Foreseeing from small pieces where a 2-RDM bound needs help: 6 electrons in 6 orbitals of pyridazine with its C2–H8 bond stretched to 2.35 Å

Pyridazine (C₄H₄N₂, SMILES c1ccnnc1, with its heavy atoms numbered from the left), with its C2–H8 bond stretched from 1.08 to 2.35 Å. Bond lengths in Å: C1–C2 1.38; C2–C3, C1–C6 1.39. We keep 6 electrons in 6 localized RHF/6-31G* orbitals, and freeze the other 36. Filled in the mean field: 1 = σ(C1–C2), 2 = σ(C2–H8), 3 = π(C1–C2–C3). Empty: 4 = π*(C2–C1–C6), 5 = σ*(C2–H8), 6 = σ*(C1–C2).

H = Σ h_pq E_pq + ½ Σ (pq|rs)(E_pq E_rs − δ_qr E_ps), where E_pq = a_p†a_q + b_p†b_q, and a and b annihilate up and down electrons. Our bounds are for this finite model, defined by these rounded integrals, with h_pq = h_qp, (pq|rs) = (qp|rs) = (rs|pq) and all others zero. Repulsion integrals under 8 were replaced by their mean field. All energies are in millihartree.
h11 = −3155, h22 = −2010, h33 = −2266, h44 = −1867, h55 = −1963, h66 = −1917, h12 = −40, h15 = 20, h16 = 167, h25 = −454, h26 = 70, h34 = −121, h56 = 43
(11|11) = 755, (11|22) = 321, (11|33) = 458, (11|44) = 469, (11|55) = 362, (11|66) = 679, (22|22) = 435, (22|33) = 280, (22|44) = 256, (22|55) = 445, (22|66) = 318, (33|33) = 397, (33|44) = 382, (33|55) = 306, (33|66) = 446, (44|44) = 443, (44|55) = 281, (44|66) = 480, (55|55) = 485, (55|66) = 361, (66|66) = 667
(12|12) = 17, (13|13) = 48, (14|14) = 20, (15|15) = 21, (16|16) = 147, (23|23) = 9, (24|24) = 9, (25|25) = 174, (26|26) = 15, (34|34) = 85, (35|35) = 9, (36|36) = 22, (45|45) = 9, (46|46) = 35, (56|56) = 21
(11|12) = −14, (11|15) = −28, (11|16) = −10, (11|25) = 137, (11|26) = −35, (22|12) = 20, (22|15) = 23, (22|16) = −53, (22|34) = 52, (33|15) = −12, (33|16) = −25, (33|25) = 103, (33|26) = −10, (33|34) = 25, (33|56) = 10, (44|12) = −9, (44|15) = −14, (44|16) = 31, (44|25) = 93, (44|26) = −20, (44|34) = −32, (55|12) = 18, (55|15) = 20, (55|16) = −70, (55|25) = 12, (55|34) = 62, (66|12) = −13, (66|15) = −24, (66|25) = 137, (66|26) = −29
(12|15) = 18, (12|16) = −19, (12|25) = 13, (12|34) = 13, (12|56) = −11, (13|24) = 11, (13|45) = 8, (13|46) = −36, (14|36) = −20, (14|46) = 8, (15|16) = −12, (15|34) = 9, (15|56) = −14, (16|25) = −42, (16|26) = −12, (16|34) = −84, (16|56) = −14, (23|24) = 8, (23|35) = 8, (23|45) = 8, (24|45) = 8, (24|46) = −8, (25|34) = 34, (25|56) = 9, (26|34) = 11, (26|56) = 15, (34|56) = 12, (35|45) = 8

We want to raise a lower bound on the energy E of the lowest singlet. In a large molecule, trying every condition would be too slow. Can small pieces of it, as in the method of increments, tell us which to add? The variational 2-RDM (two-electron reduced density matrix) lower bound, or bootstrap, is a semidefinite program. Its unknowns are the one- and two-body moments (expectation values), and it minimizes ⟨H⟩ under conditions that the true state meets. The moments that it finds, the minimizer, need not be those of any state. They can be taken real, and averaged over spin rotations and the changes of orbitals' signs that leave H unchanged. We start with the sum rules ⟨N⟩ = 6, ⟨E_pq N⟩ = 6⟨E_pq⟩ and ⟨S²⟩ = 0, and with ⟨O†O⟩ ≥ 0 for every O that removes two electrons (the P condition), adds two (Q) or moves one (G). At each step we try several further conditions, and keep the cheapest that gains at least half as much as the best.

For orbital 1, say, α1 = a1†a1, β1 = b1†b1, α1′ = 1 − α1, n1 = E11, m1 = 2 − n1, S1 is its spin, and z1, s1 and d1 project on zero, single and double occupation. A configuration lists the number of electrons in each orbital. The upper bound comes from a truncated configuration-interaction (CI) trial state, here multireference CISD (up to two electrons moved from 222000 or 202020), at −9285.312. Its main configurations, with their weights rounded down, are 222000 86.0%, 202020 11.7%, 220200 0.65%, 121101 0.50%, 022002 0.28%, 211110 0.15%. We build several such states with the help of full CI, which is affordable here, and pick one with a small error. Full CI also guides the search, by showing how much is left to gain. Numbers are computed in floating point unless they are called proved. Proved bounds are rounded outwards. Unproved energies and gains can be off by 1 in their last digit, as we round them so that they add up. Working uses the printed numbers, an expectation value given without working uses the unrounded moments, and a 0 may be a small number rounded.

We group each empty orbital with the filled one with which it has the largest exchange integral (pq|pq), which gives {1,6}, {2,5} and {3,4}. A piece is a few of these groups, with the other orbitals frozen at their mean-field occupations. P, Q and G are exact for two electrons or two holes, so the error starts with pairs of groups. We compare them with the lowest singlet of each such piece that has two to four empty orbitals.
piece | filled orbitals | largest integral that excites both | gap
{1,2,5,6} | σ(C1–C2) and σ(C2–H8) | (16|25) = −42 | 0.620
{1,3,4,6} | σ(C1–C2) and π(C1–C2–C3) | (16|34) = −84 | 0.444
{2,3,4,5} | σ(C2–H8) and π(C1–C2–C3) | (25|34) = 34 | 1.140
If these errors simply added, the whole bound's would be 2.204.

Step 1. P, Q and G give −9288.638, which leaves a gap of 3.326. We show a few of the moments, rounded, in units of 10⁻⁴. We mostly pick ones that differ a lot from the trial state's, or that a test below depends on.
moment | meaning | trial state | minimizer
m3 | holes in π(C1–C2–C3) | 244 | 315
z1 | σ(C1–C2) empty | 35 | 46
m3n4 | holes in π(C1–C2–C3) times electrons in π*(C2–C1–C6) | 391 | 488
n4n5 | electrons in π*(C2–C1–C6) times electrons in σ*(C2–H8) | 83 | 204
S1·S4 | spin correlation of σ(C1–C2) and π*(C2–C1–C6) | 14 | 24
E41E63 | electrons from σ(C1–C2) to π*(C2–C1–C6) and from π(C1–C2–C3) to σ*(C1–C2) | −211 | −40
E52E43 | electrons from σ(C2–H8) to σ*(C2–H8) and from π(C1–C2–C3) to π*(C2–C1–C6) | −716 | −1048
Against the trial state, the minimizer changes the terms of H that move no electrons by +4.92. Among the others, it saves most on moving two electrons from σ(C2–H8) and π(C1–C2–C3) to π*(C2–C1–C6) and σ*(C2–H8) (−2.25), then two electrons from σ(C1–C2) and π(C1–C2–C3) to π*(C2–C1–C6) and σ*(C1–C2) (−2.10), then a pair from σ(C1–C2) to σ*(C1–C2) (−1.24).

To find the numbered tests, we scan thousands of simple inequalities at the minimizer, and pick a few that it breaks, favouring short ones with a large estimated gain.

(1) The spin of π*(C2–C1–C6) can couple to σ(C1–C2) only while that holds one electron, and S1·S4 is −¾ in a singlet and ¼ in a triplet. So S1·S4 ≤ ¼ s1.
⟨¼ s1 − S1·S4⟩ = ¼(66) − 24 = −7.5, which is impossible. The trial state gives 3.7.

(2) An odd number of electrons in π(C1–C2–C3), π*(C2–C1–C6) and σ*(C2–H8) leaves a net spin. With Y = m3 − n4 + n5 − 1 and T = S3 + S4 + S5, Y + 2Tz is odd, so its square is at least 1, and averaging over rotations gives 3Y² + 4T² ≥ 3.
⟨Y²⟩ = ⟨1 − m3 + 3 n4 − n5 + 2 z3 + 2 d4 + 2 d5 − 2 m3n4 + 2 m3n5 − 2 n4n5⟩ = 10000 − 315 + 3(304) − 2473 + 2(88) + 2(91) + 2(1215) − 2(488) + 2(130) − 2(204) = 9788
⟨T²⟩ = ⟨¾ s3 + ¾ s4 + ¾ s5 + 2 S3·S4 + 2 S3·S5 + 2 S4·S5⟩ = ¾(138) + ¾(121) + ¾(44) + 2(−67) + 2(1) + 2(−25) ≈ 45
⟨3Y² + 4T² − 3⟩ = 3(9788) + 4(45) − 30000 = −456, which is impossible. The trial state gives 108.

Erdahl's T1 condition is ⟨O†O + OO†⟩ ≥ 0 for any sum O of products of three annihilators. The three-body terms cancel. T2 is like T1, but for products of a creator followed by two annihilators. Braces limit O to some orbitals. Doublet or quartet limits O to that spin. We can ask that a few orbitals have a positive reduced density matrix, with only the electron numbers and spins that the other orbitals can complete. Its higher moments are new unknowns, shared with any other condition on those orbitals.
A condition's cost is its number of Lagrange multipliers: one for an equation or inequality, and r(r + 1)/2 for each spin block with r rows, which makes 2034 for P, Q and G. Its gain is the rise in the bound when we add it and solve again. Its gain in its piece is defined in the same way, for the piece made of its own orbitals, with the conditions kept so far that lie there.
condition | cost | gain in its piece | gain
T1 on {1,2,5,6} | 220 | 0.594 | 0.595
T1 on {1,3,4,6} | 220 | 0.295 | 0.079
T1 on {2,3,4,5} | 220 | 0.927 | 0.242
quartet T2 on {1,2,5,6} | 300 | 0.594 | 0.276
quartet T2 on {1,3,4,6} | 300 | 0.295 | 0.121
density matrix of {2,3,4,5} | 860 | 1.140 | 0.463
We keep T1 on {1,2,5,6}, and the gap falls to 2.731.

Step 2.
moment | meaning | trial state | minimizer
m3 | holes in π(C1–C2–C3) | 244 | 305
n4 | electrons in π*(C2–C1–C6) | 244 | 296
z1 | σ(C1–C2) empty | 35 | 44
m3n5 | holes in π(C1–C2–C3) times electrons in σ*(C2–H8) | 84 | 166
E52E43 | electrons from σ(C2–H8) to σ*(C2–H8) and from π(C1–C2–C3) to π*(C2–C1–C6) | −716 | −1051

The negative eigenvalues of the whole T1 matrix, over spin orbitals, add up to −609 in those units, with most weight on products of the orbitals 235 (15%), 245 (11%), 146 (9%) and 136 (7%). Those of T2 add up to −2690, led by 2†25 (4%), 5†25 (4%), 4†25 (4%) and 5†35 (4%).

(3) This tests the spins and occupations of σ(C2–H8), π(C1–C2–C3) and σ*(C2–H8) with the T1 operators u = a2a3b5, v = a2b3a5 and w = a3b3a4, writing (u,v) for ⟨u†v + vu†⟩.
(u,u) = ⟨α2α3β5 + α2′α3′β5′⟩ = ⟨½ n5 + ¼ m2m3 − ¼ m2n5 − ¼ m3n5 + ⅓ S2·S3 − ⅓ S2·S5 − ⅓ S3·S5⟩ = ½(2471) + ¼(121) − ¼(4887) − ¼(166) + ⅓(−14) − ⅓(−15) − ⅓(14) ≈ −1.8, which is already impossible
(v,v) = ⟨α2β3α5 + α2′β3′α5′⟩ = ⟨½ n5 + ¼ m2m3 − ¼ m2n5 − ¼ m3n5 − ⅓ S2·S3 + ⅓ S2·S5 − ⅓ S3·S5⟩ = ½(2471) + ¼(121) − ¼(4887) − ¼(166) − ⅓(−14) + ⅓(−15) − ⅓(14) = −2.5, which is already impossible
(w,w) = ⟨α3β3α4 + α3′β3′α4′⟩ = ⟨½ n4 + z3 − ½ m3n4⟩ = ½(296) + 102 − ½(465) = 17.5
(u,v) = ⟨−a3†b5†b3a5⟩ = ⟨⅔ S3·S5⟩ = ⅔(14) ≈ 9.3
(u,w) = ⟨a2†b5†b3a4⟩ = ⟨⅙ E23E54 + ⅓ E53E24⟩ = ⅙(−19) + ⅓(−30) ≈ −13.2
(v,w) = ⟨a2†a5†a4a3⟩ = ⟨⅙ E23E54 − ⅙ E53E24⟩ = ⅙(−19) − ⅙(−30) ≈ 1.8
For O = 2u − 2v + w, (O,O) = 4(−1.8) + 4(−2.5) + 17.5 − 8(9.3) + 4(−13.2) − 4(1.8) ≈ −134, which is impossible. The trial state gives 42.

(4) W = S1·S6 − S1·S4 vanishes unless σ(C1–C2) has an unpaired electron. If only orbital 6 has one too, W ≥ −¾, and if only 4 has, W ≥ −¼. If both have, W is 0 in the quartet and ±½√3 in the doublets. So, rounding down, W ≥ −⅞ s1.
⟨⅞ s1 + S1·S6 − S1·S4⟩ = ⅞(65) + (−41) − 23 ≈ −7.1, which is impossible. The trial state gives 7.4.

T2′ extends T2 by letting each of its two squares add its own single annihilators, on any of the same orbitals, to O.
condition | cost | gain in its piece | gain
T1 on {2,3,4,5} | 220 | 0.927 | 0.255
quartet T2 on {1,2,5,6} | 300 | 0.000 | 0.059
quartet T2 on {1,3,4,6} | 300 | 0.295 | 0.076
density matrix of {2,3,4,5} | 860 | 1.140 | 0.420
T2′ on {1,3,4,6} | 2928 | 0.427 | 0.118
T2′ on {2,3,4,5} | 2928 | 1.115 | 0.332
We keep T1 on {2,3,4,5}, and the gap falls to 2.476.

Step 3.
moment | meaning | trial state | minimizer
m3 | holes in π(C1–C2–C3) | 244 | 295
n4 | electrons in π*(C2–C1–C6) | 244 | 288
m1n6 | holes in σ(C1–C2) times electrons in σ*(C1–C2) | 197 | 222
m3n6 | holes in π(C1–C2–C3) times electrons in σ*(C1–C2) | 66 | 109
E41E63 | electrons from σ(C1–C2) to π*(C2–C1–C6) and from π(C1–C2–C3) to σ*(C1–C2) | −211 | −120

(5) This tests the amplitude for moving an electron from σ*(C2–H8) to σ*(C1–C2) with the T1 operators u = a1a3a6, v = a1a2a4 and w = a1a3a5.
(u,u) = ⟨α1α3α6 + α1′α3′α6′⟩ = ⟨½ n6 + ¼ m1m3 − ¼ m1n6 − ¼ m3n6 + ⅓ S1·S3 + ⅓ S1·S6 + ⅓ S3·S6⟩ = 3
(v,v) = ⟨α1α2α4 + α1′α2′α4′⟩ = ⟨½ n4 + ¼ m1m2 − ¼ m1n4 − ¼ m2n4 + ⅓ S1·S2 + ⅓ S1·S4 + ⅓ S2·S4⟩ = 120
(w,w) = ⟨α1α3α5 + α1′α3′α5′⟩ = ⟨½ n5 + ¼ m1m3 − ¼ m1n5 − ¼ m3n5 + ⅓ S1·S3 + ⅓ S1·S5 + ⅓ S3·S5⟩ = 1214
(u,v) = ⟨a3†a6†a4a2⟩ = ⟨⅙ E32E64 − ⅙ E62E34⟩ = −3
(u,w) = ⟨a6†a5 − a6†a5α1′ − a6†a5α3′⟩ = ⟨½ E65 − ⅙ E65m1 − ⅙ E65m3 − ⅙ E61E15 − ⅙ E63E35⟩ = −75
(v,w) = ⟨a3†a5†a4a2⟩ = ⟨⅙ E32E54 − ⅙ E52E34⟩ = −136
For O = 14u + v + w, (O,O) = 196(3) + 120 + 1214 + 28(−3) + 28(−75) + 2(−136) = −534, which is impossible. The trial state gives 341.

condition | cost | gain in its piece | gain
quartet T2 on {1,2,5,6} | 300 | 0.000 | 0.019
quartet T2 on {2,3,4,5} | 300 | 0.000 | 0.028
density matrix of {1,3,4,6} | 860 | 0.444 | 0.224
density matrix of {2,3,4,5} | 860 | 0.213 | 0.165
T2′ on {1,2,5,6} | 2928 | 0.027 | 0.247
T2′ on {1,3,4,6} | 2928 | 0.427 | 0.079
T2′ on {2,3,4,5} | 2928 | 0.189 | 0.086
We keep the density matrix of {1,3,4,6}, and the gap falls to 2.252.

Step 4.
moment | meaning | trial state | minimizer
m3 | holes in π(C1–C2–C3) | 244 | 292
n4 | electrons in π*(C2–C1–C6) | 244 | 289
m1n6 | holes in σ(C1–C2) times electrons in σ*(C1–C2) | 197 | 216
m3n6 | holes in π(C1–C2–C3) times electrons in σ*(C1–C2) | 66 | 87
E52E43 | electrons from σ(C2–H8) to σ*(C2–H8) and from π(C1–C2–C3) to π*(C2–C1–C6) | −716 | −880
Against the trial state, the minimizer changes the terms of H that move no electrons by +3.79. Among the others, it saves most on moving two electrons from σ(C2–H8) and π(C1–C2–C3) to π*(C2–C1–C6) and σ*(C2–H8) (−1.11), then two electrons from σ(C1–C2) and π(C1–C2–C3) to π*(C2–C1–C6) and σ*(C1–C2) (−0.98), then a pair from σ(C1–C2) to σ*(C1–C2) (−0.92).

The negative eigenvalues of T1 add up to −236, led by 245 (18%), 136 (14%), 235 (12%) and 146 (7%). Those of T2 add up to −989, led by 5†25 (6%), 2†25 (6%), 5†35 (4%) and 2†24 (4%).

(6) This tests the amplitude for moving an electron from σ*(C2–H8) to σ*(C1–C2) with the T1 operators u = a1a3a6, v = a2a4a5 and w = a1a3a5.
(u,u) = ⟨α1α3α6 + α1′α3′α6′⟩ = ⟨½ n6 + ¼ m1m3 − ¼ m1n6 − ¼ m3n6 + ⅓ S1·S3 + ⅓ S1·S6 + ⅓ S3·S6⟩ = 3
(v,v) = ⟨α2α4α5 + α2′α4′α5′⟩ = ⟨½ m2 − ¼ m2n4 − ¼ m2n5 + ¼ n4n5 + ⅓ S2·S4 + ⅓ S2·S5 + ⅓ S4·S5⟩ = 3
(w,w) = ⟨α1α3α5 + α1′α3′α5′⟩ = ⟨½ n5 + ¼ m1m3 − ¼ m1n5 − ¼ m3n5 + ⅓ S1·S3 + ⅓ S1·S5 + ⅓ S3·S5⟩ = 1210
(u,v) = 0
(u,w) = ⟨a6†a5 − a6†a5α1′ − a6†a5α3′⟩ = ⟨½ E65 − ⅙ E65m1 − ⅙ E65m3 − ⅙ E61E15 − ⅙ E63E35⟩ = −73
(v,w) = ⟨a2†a4†a3a1⟩ = ⟨⅙ E21E43 − ⅙ E41E23⟩ = −26
For O = 17u + 6v + w, (O,O) = 289(3) + 36(3) + 1210 + 204(0) + 34(−73) + 12(−26) = −609, which is impossible. The trial state gives 739.

condition | cost | gain in its piece | gain
quartet T2 on {1,3,4,6} | 300 | 0.000 | 0.000
quartet T2 on {2,3,4,5} | 300 | 0.000 | 0.037
T2′ on {1,2,5,6} | 2928 | 0.027 | 0.370
The last addition has raised the gain of T2′ on {1,2,5,6} from 0.247 to 0.370. We keep T2′ on {1,2,5,6}, and the gap falls to 1.882.

Step 5.
moment | meaning | trial state | minimizer
m3 | holes in π(C1–C2–C3) | 244 | 287
n4 | electrons in π*(C2–C1–C6) | 244 | 286
m3n4 | holes in π(C1–C2–C3) times electrons in π*(C2–C1–C6) | 391 | 451
E61² | a pair from σ(C1–C2) to σ*(C1–C2) | −1122 | −1187
E52E43 | electrons from σ(C2–H8) to σ*(C2–H8) and from π(C1–C2–C3) to π*(C2–C1–C6) | −716 | −938

condition | cost | gain in its piece | gain
quartet T2 on {1,2,5,6} | 300 | 0.000 | 0.000
quartet T2 on {1,3,4,6} | 300 | 0.000 | 0.000
quartet T2 on {2,3,4,5} | 300 | 0.000 | 0.028
density matrix of {1,2,5,6} | 860 | 0.000 | 0.395
We keep the density matrix of {1,2,5,6}, and the gap falls to 1.487.

Step 6.
moment | meaning | trial state | minimizer
m3 | holes in π(C1–C2–C3) | 244 | 277
n4 | electrons in π*(C2–C1–C6) | 244 | 275
m3n4 | holes in π(C1–C2–C3) times electrons in π*(C2–C1–C6) | 391 | 446
E52E43 | electrons from σ(C2–H8) to σ*(C2–H8) and from π(C1–C2–C3) to π*(C2–C1–C6) | −716 | −904
E53E24 | electrons from π(C1–C2–C3) to σ*(C2–H8) and from π*(C2–C1–C6) to σ(C2–H8) | −1 | −7

The negative eigenvalues of T1 add up to −110, led by 245 (17%), 235 (14%), 234 (5%) and 136 (5%). Those of T2 add up to −552, led by 5†25 (7%), 2†25 (7%), 3†25 (5%) and 4†25 (5%).

(7) This tests the amplitude for moving two electrons from π(C1–C2–C3) and π*(C2–C1–C6) to σ(C1–C2) and σ*(C1–C2) with the T1 operators u = a3b3a4, v = a2a3b5 and w = b1a3a6.
(u,u) = ⟨α3β3α4 + α3′β3′α4′⟩ = ⟨½ n4 + z3 − ½ m3n4⟩ = ½(275) + 89 − ½(446) = 3.5
(v,v) = ⟨α2α3β5 + α2′α3′β5′⟩ = ⟨½ n5 + ¼ m2m3 − ¼ m2n5 − ¼ m3n5 + ⅓ S2·S3 − ⅓ S2·S5 − ⅓ S3·S5⟩ = ½(2458) + ¼(80) − ¼(4873) − ¼(86) + ⅓(−8) − ⅓(−17) − ⅓(6) = 10.25
(w,w) = ⟨β1α3α6 + β1′α3′α6′⟩ = ⟨½ n6 + ¼ m1m3 − ¼ m1n6 − ¼ m3n6 − ⅓ S1·S3 − ⅓ S1·S6 + ⅓ S3·S6⟩ = ½(156) + ¼(72) − ¼(213) − ¼(75) − ⅓(−23) − ⅓(−42) + ⅓(15) ≈ 51
(u,v) = ⟨a2†b5†b3a4⟩ = ⟨⅙ E23E54 + ⅓ E53E24⟩ = ⅙(−16) + ⅓(−7) = −5
(u,w) = ⟨−a6†b1†b3a4⟩ = ⟨−⅓ E13E64 − ⅙ E63E14⟩ = −⅓(30) − ⅙(5) ≈ −10.8
(v,w) = ⟨−a6†b1†b5a2⟩ = ⟨−⅙ E12E65 − ⅓ E62E15⟩ = −⅙(−3) − ⅓(9) = −2.5
For O = 4u + 2v + w, (O,O) = 16(3.5) + 4(10.25) + 51 + 16(−5) + 8(−10.8) + 4(−2.5) = −28.4, which is impossible. The trial state gives 32.

condition | cost | gain in its piece | gain
T1 on {1,3,4,6} | 220 | 0.000 | 0.000
quartet T2 on {2,3,4,5} | 300 | 0.000 | 0.014
density matrix of {2,3,4,5} | 860 | 0.213 | 0.185
T2′ on {1,3,4,6} | 2928 | 0.000 | 0.000
T2′ on {2,3,4,5} | 2928 | 0.189 | 0.067
We keep the density matrix of {2,3,4,5}, and the gap falls to 1.302.

At four of the six steps, a condition with the largest gain in its piece also gained most in the whole. But at one of those steps it shared that largest gain with one that did worse in the whole. These six additions cost 5948. Leaving out each addition in turn would lose 0.000, 0.000, 0.409, 0.000, 0.451 and 0.185. So T2′ on {1,2,5,6}, for one, could now be dropped. For comparison, P, Q and G would leave 1.445 with all of T1 at a cost of 2695, or 0.663 with all of T2′ at a cost of 30201.

For the conditions that we kept, the Lagrange multipliers write H as a constant plus terms with nonnegative expectation values (a sum-of-squares certificate, too long to print). Rounding them and the trial state, checking in exact arithmetic and rounding the result outwards proves −9286.615 ≤ E ≤ −9285.312.
Evaluating the certificate in the trial state shows where the remaining gap is, rounded so as to add up: 0.035 in P, 0.040 in Q, 0.931 in G, 0.030 in the density matrix of {1,3,4,6}, 0.154 in the density matrix of {1,2,5,6} and 0.112 in the density matrix of {2,3,4,5}. The other conditions have under 0.001 each. Full CI gives −9285.870, so 0.558 of the gap is the trial state's own error.